Making a bootstrap see the offset charge of a Cooper-pair box with Josephson energy −cos φ − 3 cos 2φ

An island has H = 4(n − g)² + V in units of e²/2C, with V = −cos φ − 3 cos 2φ and offset charge g = 0.5. The phase has period 2π, and n = −i d/dφ counts Cooper pairs, with no cut-off. Bound the ground energy E₀.

Bounds, including those on the charging energy, ε and the shift, are rounded outwards (lower ones down, upper ones up). Gaps and percentages come from the printed numbers.

The charging energy is 4n² − 4n + 1. With u = exp(iφ), n − g has the same commutators as n, so squares alone can't prove more than the ground energy at g = 0. But charges are integers, which makes P = n(n − 1) nonnegative.

Subtracting
  n(n − 1)
leaves the charging energy 3n² − 3n + 1, which is at least 0.25 for all real n. Its offset can only raise the energy, so E₀ ≥ 0.25 + min ε, where ε is the local energy of any exp F under 3n² + V. Take
  F = 0.38 cos φ + 0.17 cos 2φ
  ∂F = −0.38 sin φ − 0.34 sin 2φ
  ε = −0.39 − 0.2476 cos φ − 0.7434 cos 2φ + 0.3876 cos 3φ + 0.1734 cos 4φ
A sum of squares proves ε ≥ −1.11, so E₀ ≥ −0.86. With more harmonics,
  F = 0.48 cos φ + 0.2 cos 2φ − 0.02 cos 3φ
  ε = −0.591 − 0.064 cos φ − 0.168 cos 2φ + 0.036 cos 3φ + 0.1536 cos 4φ − 0.072 cos 5φ + 0.0054 cos 6φ
Now ε ≥ −0.79, so E₀ ≥ −0.54. On the charge states −1, 0, 1, 2,
  H = [9, −0.5, −1.5, 0; −0.5, 1, −0.5, −1.5; −1.5, −0.5, 1, −0.5; 0, −1.5, −0.5, 9],
and the vector (0.22, 1, 1, 0.22) gives E₀ ≤ 0.06.

Level L imposes ⟨O†O⟩ ≥ 0 on products of up to L of V's exponentials, or up to L − 1 and one charge, and ⟨O†PO⟩ ≥ 0 on products of up to L − 1. The duals are checked exactly. The gap is the distance to the best upper bound, relative to the shift E₀(g) − E₀(0) ≈ 0.432.

L | free moments | lower bound without P | with P | gap | seconds
1 | 8 | −0.88 | −0.84 | 1.8 | 0.02
2 | 20 | −0.486 | −0.109 | 0.14 | 0.02
3 | 32 | −0.4804 | −0.0558 | 0.017 | 0.08
4 | 44 | −0.4804 | −0.0557 | 0.016 | 0.1
5 | 56 | −0.4804 | −0.0556 | 0.016 | 0.3
6 | 68 | −0.4804 | −0.0556 | 0.016 | 0.5
7 | 80 | −0.4804 | −0.0556 | 0.016 | 0.8
8 | 92 | −0.4804 | −0.0556 | 0.016 | 2

A trial state with |n| ≤ 30 gives E₀ ≤ −0.0486. At g = 0, the last bound without P and a similar trial state put E₀(0) in [−0.4804, −0.4803], so the shift lies in [0.4247, 0.4318]. At level 2 the heaviest term with P is about 2.6 O†PO, with O ≈ 1 − 0.1u − 0.1u⁻¹ − 0.1u² − 0.1u⁻², rounded to tenths and without any smaller terms.

kept at level 3 (selected cases) | lower bound | part of the full gain
no P | −0.4804 | 0%
only ⟨P⟩ ≥ 0 | −0.4143 | 15.6%
⟨O†PO⟩ with up to one exponential | −0.0977 | 90.1%
everything | −0.0558 | 100%

The last optimum without P has ⟨n⟩ = g and ⟨n(n − 1)⟩ = −0.11, which no integer charge allows.

As the offset varies:

g | E₀, from level 3 and a trial state
0.1 | [−0.45113, −0.45101]
0.2 | [−0.36690, −0.36658]
0.3 | [−0.24142, −0.24096]
0.4 | [−0.11116, −0.11035]